Two-electron density-matrix bounds for H₂SiCHCHO, (8e, 8o)

The model geometry is planar Cs, with these bond lengths in Å: C1–O 1.21; C1–C2 1.46; Si–C2 1.73; C1–H1 1.11; C2–H2 1.09; Si–H3 1.48; Si–H4 1.48. Angles: Si–C2–C1 122°, O–C1–C2 125°, H2–C2–C1 118°, H1–C1–C2 115°, H3–Si–C2 125°, H4–Si–C2 121°. Dihedrals: Si–C2–C1–O 0°, H3–Si–C2–C1 0°. H is the Coulomb Hamiltonian of 8 electrons in the 8 natural orbitals of a ¹A′ CASSCF/cc-pVDZ solution, with 15 inner orbitals (14 a′, 1 a″) kept full. This finite model is defined by its integrals in double precision, and its lower bounds say nothing about the continuum.

Orbitals (Cs labels; main atomic weights):
1 (a′): σ(C1–O); O 2p 62%, C1 2p 26%
2 (a′): σ(Si–C2); C2 2p 43%, Si 3p 26%, C2 2s 15%
3 (a″): π(C1–O, C1–C2); O 2p 44%, C1 2p 37%
4 (a″): π(Si–C2); C2 2p 43%, Si 3p 33%
5 (a″): π*(Si–C2); Si 3p 53%, C2 2p 23%
6 (a″): π*(C1–O, C1–C2); C1 2p 48%, O 2p 22%
7 (a′): σ*(Si–C2); Si 3s 31%, Si 3p 22%, C2 2p 21%
8 (a′): σ*(C1–O); C1 2p 29%, C1 2s 23%, O 2p 23%, non-valence 10%

The determinant Φ with occupations |22220000⟩ lies at −441.7954 hartree. E is H's lowest singlet eigenvalue, in millihartree (mEh) from there, and −E will be called the correlation energy. How closely does each positivity condition bound E, and what does it forbid?

Energy bounds are rounded outwards (lower ones down, upper ones up). The gaps and percentages that follow come from the printed numbers, and are rounded down where marked ≥.

⟨H⟩ is linear in the one- and two-electron density matrices (the moments), so its minimum under conditions that every state obeys is a lower bound, here certified in interval arithmetic. The minimizing moments are called the optimum. With annihilators a, occupations n = a†a and their total N, ⟨B†B⟩ ≥ 0 for any linear combination B of monomials aa (D), a†a† (Q) or a†a (G). For aaa (T1) or a†aa (T2), the three-electron terms cancel in ⟨B†B + BB†⟩ ≥ 0. The moments are spin-invariant, and obey the sum rules ⟨X(N − 8)⟩ = ⟨XS_z⟩ = 0 for X = 1 or a†a. So the 8 electrons form 10 singlet and 18 triplet pairs, as do the 8 holes. The 580 distinct moments fill blocks of these sizes.
operators | A′ | A″
D, Q, spin 0 | 20 | 16
D, Q, spin 1 | 12 | 16
G, spin 0 | 32 | 32
G, spin 1 | 32 | 32
T1, spin 1/2 | 84 | 84
T1, spin 3/2 | 28 | 28
T2, spin 1/2 | 256 | 256
T2, spin 3/2 | 112 | 112

H couples Φ by V = 79 mEh to a function with occupations |22202000⟩ that lies Δ = 507 above it, so those two alone reach about Δ/2 − √(V² + Δ²/4) = −12. Full CI (900 ¹A′ functions) gives a state Ψ with the leading weights |22220000⟩ 0.911, |22202000⟩ 0.021, |22111100⟩ 0.013, |21211010⟩ 0.0076, |22020200⟩ 0.0065, |12120101⟩ 0.0052 and occupations 1.980, 1.975, 1.945, 1.915, 0.084, 0.054, 0.026, 0.020. Ψ proves E ≤ −121.210 and is numerically exact, so a lower bound's gap to that is its own slack. Among cheaper upper bounds, CISD (81 functions) gives −113.5, CISDT (289 functions) gives −114.0 and CISDTQ (611 functions) gives −121.020.

In the ladder, Pauli caps each spin orbital at one electron. An eigenvalue is the least value of a condition's mean square over B with coefficients of norm 1, and the last column has those below −10⁻⁵ of the next two conditions, at each optimum.
conditions | E ≥ | gap | gap over −E | seconds | eigenvalues
D | −6183 | 6061.79 | 5001% | 0.3 | Q −3.0, G −12
D+Pauli | −4604 | 4482.79 | 3698% | 0.4 | Q −1.0, G −6.0
DQ | −1376 | 1254.79 | 1035% | 0.4 | G −3.0, T1 −0.50
DG | −131.22 | 10.01 | 8.3% | 0.6 | Q −0.021, T1 −0.022
DQG | −129.01 | 7.80 | 6.4% | 0.7 | T1 −0.0088, T2 −0.017
DQG+T1 | −123.47 | 2.26 | 1.9% | 1.5 | T2 −0.0030
DQG+T2 | −121.513 | 0.303 | 0.25% | 9.5 | –
DQG+T1+T2 | −121.513 | 0.303 | 0.25% | 10 | –

D alone lets orbital 2 [σ(Si–C2)] hold 3.84 electrons, and Pauli closes 26% of the D gap.

The D+Pauli optimum violates Q, for example on orbital 2 [σ(Si–C2)]. For B = a†₂↑a†₂↓, B†B = (1−n₂↑)(1−n₂↓) = 1 − n₂↑ − n₂↓ + n₂↑n₂↓ has the mean 0.006 in Ψ, but −0.840 in that optimum. In all, Q closes 72% of the D+Pauli gap. Imposing this inequality alone gives E ≥ −4163, or 14% of the gain from Q.

The DQ optimum violates G, for example on orbitals 4 [π(Si–C2)] and 8 [σ*(C1–O)]. For B = a†₄↑a₈↓, B†B = (1−n₄↑)n₈↓ = n₈↓ − n₄↑n₈↓ has the mean 0.001 in Ψ, but −0.720 in that optimum. In all, G closes 99.4% of the DQ gap. Imposing this inequality alone gains next to nothing. All of G on these 2 orbitals gains next to nothing.

The DG optimum violates Q, for example on orbitals 2 [σ(Si–C2)], 3 [π(C1–O, C1–C2)], 6 [π*(C1–O, C1–C2)] and 7 [σ*(Si–C2)]. Take B₁ = a†₇↑a†₇↓, B₂ = a†₂↑a†₂↓ and B₃ = a†₃↑a†₆↓.
rounded mean of | Ψ | DG
B₁†B₁ = (1−n₇↑)(1−n₇↓) = 1 − n₇↑ − n₇↓ + n₇↑n₇↓ | 0.9804 | 0.9806
B₂†B₂ = (1−n₂↑)(1−n₂↓) = 1 − n₂↑ − n₂↓ + n₂↑n₂↓ | 0.0060 | 0.0063
B₃†B₃ = (1−n₃↑)(1−n₆↓) = 1 − n₃↑ − n₆↓ + n₃↑n₆↓ | 0.0129 | 0.0056
B₁†B₂ = a₇↓a₇↑a†₂↑a†₂↓ = a†₂↑a†₂↓a₇↓a₇↑ | −0.0739 | −0.0859
B₁†B₃ = a₇↓a₇↑a†₃↑a†₆↓ = a†₃↑a†₆↓a₇↓a₇↑ | 0.0000 | 0.0009
B₂†B₃ = a₂↓a₂↑a†₃↑a†₆↓ = a†₃↑a†₆↓a₂↓a₂↑ | 0.0000 | −0.0061
For B = B₁ + 8B₂ + 5B₃, the last column gives ⟨B†B⟩ = 0.9806 + 64×0.0063 + 25×0.0056 − 16×0.0859 + 10×0.0009 − 80×0.0061 = −0.3296, against 0.5045 in Ψ. In all, Q closes 22% of the DG gap. Imposing this 3×3 block alone gives E ≥ −131.15, or 3.2% of the gain from Q. All of Q on these 4 orbitals gives E ≥ −131.08, or 6.3% of that gain.

The DQG optimum violates T1, for example on orbitals 4 [π(Si–C2)], 5 [π*(Si–C2)] and 6 [π*(C1–O, C1–C2)]. Take B₁ = a₆↓a₆↑a₄↑ and B₂ = a₅↓a₅↑a₄↑ (braces are anticommutators).
rounded mean of | Ψ | DQG
{B₁†, B₁} = n₄↑n₆↑n₆↓ + (1−n₄↑)(1−n₆↑)(1−n₆↓) = 1 − n₄↑ − n₆↑ − n₆↓ + n₄↑n₆↑ + n₄↑n₆↓ + n₆↑n₆↓ | 0.0342 | 0.0401
{B₂†, B₂} = n₄↑n₅↑n₅↓ + (1−n₄↑)(1−n₅↑)(1−n₅↓) | 0.0107 | 0.0013
{B₁†, B₂} = [n₄↑ + (1−n₄↑)]a†₆↑a†₆↓a₅↓a₅↑ = a†₆↑a†₆↓a₅↓a₅↑ | 0.0109 | 0.0133
In the last column the cross term's size exceeds the Cauchy–Schwarz limit √(0.0401×0.0013) = 0.0072. For B = B₁ − 3B₂, ⟨B†B + BB†⟩ = 0.0401 + 9×0.0013 − 6×0.0133 = −0.0280, against 0.0651 in Ψ. In all, T1 closes 71% of the DQG gap. Imposing this 2×2 block alone gives E ≥ −128.99, or 0.4% of the gain from T1. All of T1 on these 3 orbitals gives E ≥ −128.93, or 1.4% of that gain.

The DQG optimum violates T2, for example on orbitals 3 [π(C1–O, C1–C2)], 5 [π*(Si–C2)] and 6 [π*(C1–O, C1–C2)]. Take B₁ = a†₆↓a₅↑a₃↑ and B₂ = a†₅↓a₆↑a₃↑.
rounded mean of | Ψ | DQG
{B₁†, B₁} = n₃↑n₅↑(1−n₆↓) + (1−n₃↑)(1−n₅↑)n₆↓ = n₆↓ + n₃↑n₅↑ − n₃↑n₆↓ − n₅↑n₆↓ | 0.034 | 0.041
{B₂†, B₂} = n₃↑(1−n₅↓)n₆↑ + (1−n₃↑)n₅↓(1−n₆↑) | 0.011 | 0.001
{B₁†, B₂} = −[n₃↑ + (1−n₃↑)]a†₅↑a†₅↓a₆↓a₆↑ = −a†₅↑a†₅↓a₆↓a₆↑ | −0.011 | −0.013
In the last column the cross term's size exceeds the Cauchy–Schwarz limit √(0.041×0.001) = 0.006. For B = B₁ + 3B₂, ⟨B†B + BB†⟩ = 0.041 + 9×0.001 − 6×0.013 = −0.028, against 0.067 in Ψ. In all, T2 closes 96% of the DQG gap. Imposing this 2×2 block alone gives E ≥ −128.98, or 0.4% of the gain from T2. All of T2 on these 3 orbitals gives E ≥ −128.95, or 0.8% of that gain.

T2 closes 87% of the DQG+T1 gap. Its eigenvalue −0.0030 at that optimum belongs to B = 0.36 n₆↑a₃↑ + 0.27 n₆↓a₃↑ − 0.22 a†₅↑a₆↑a₄↑ − 0.21 a†₃↓a₄↓a₄↑ + 0.21 a†₈↑a₆↑a₁↑ + …

The optima's moments, here and above, are uncertified. In this selection, n with no arrow counts both spins, and S is an orbital's spin.
rounded mean of | Ψ | DQG+T1+T2 | DQG+T1 | DQG | DQ
n₁ | 1.980 | 1.980 | 1.979 | 1.978 | 1.000
n₂ | 1.975 | 1.974 | 1.973 | 1.972 | 1.000
n₃ | 1.945 | 1.945 | 1.944 | 1.940 | 1.000
n₄ | 1.915 | 1.915 | 1.912 | 1.901 | 1.000
n₅ | 0.084 | 0.085 | 0.088 | 0.099 | 1.000
n₆ | 0.054 | 0.054 | 0.055 | 0.060 | 1.000
n₇ | 0.026 | 0.026 | 0.027 | 0.028 | 1.000
n₈ | 0.020 | 0.021 | 0.021 | 0.022 | 1.000
a†₅↑a†₅↓a₄↓a₄↑ | −0.143 | −0.143 | −0.144 | −0.169 | 0.000
a†₆↑a†₆↓a₃↓a₃↑ | −0.083 | −0.083 | −0.083 | −0.112 | 0.000
a†₇↑a†₇↓a₂↓a₂↑ | −0.074 | −0.075 | −0.076 | −0.078 | 0.000
S₅·S₆ | −0.013 | −0.013 | −0.011 | −0.008 | 0.184
S₃·S₄ | −0.012 | −0.012 | −0.011 | −0.006 | 0.365

So −121.513 ≤ E ≤ −121.210. CISD provably holds at least 113.5/129.01 ≥ 87.9% of the correlation energy by DQG, and 113.5/121.513 ≥ 93.4% by DQG+T1+T2.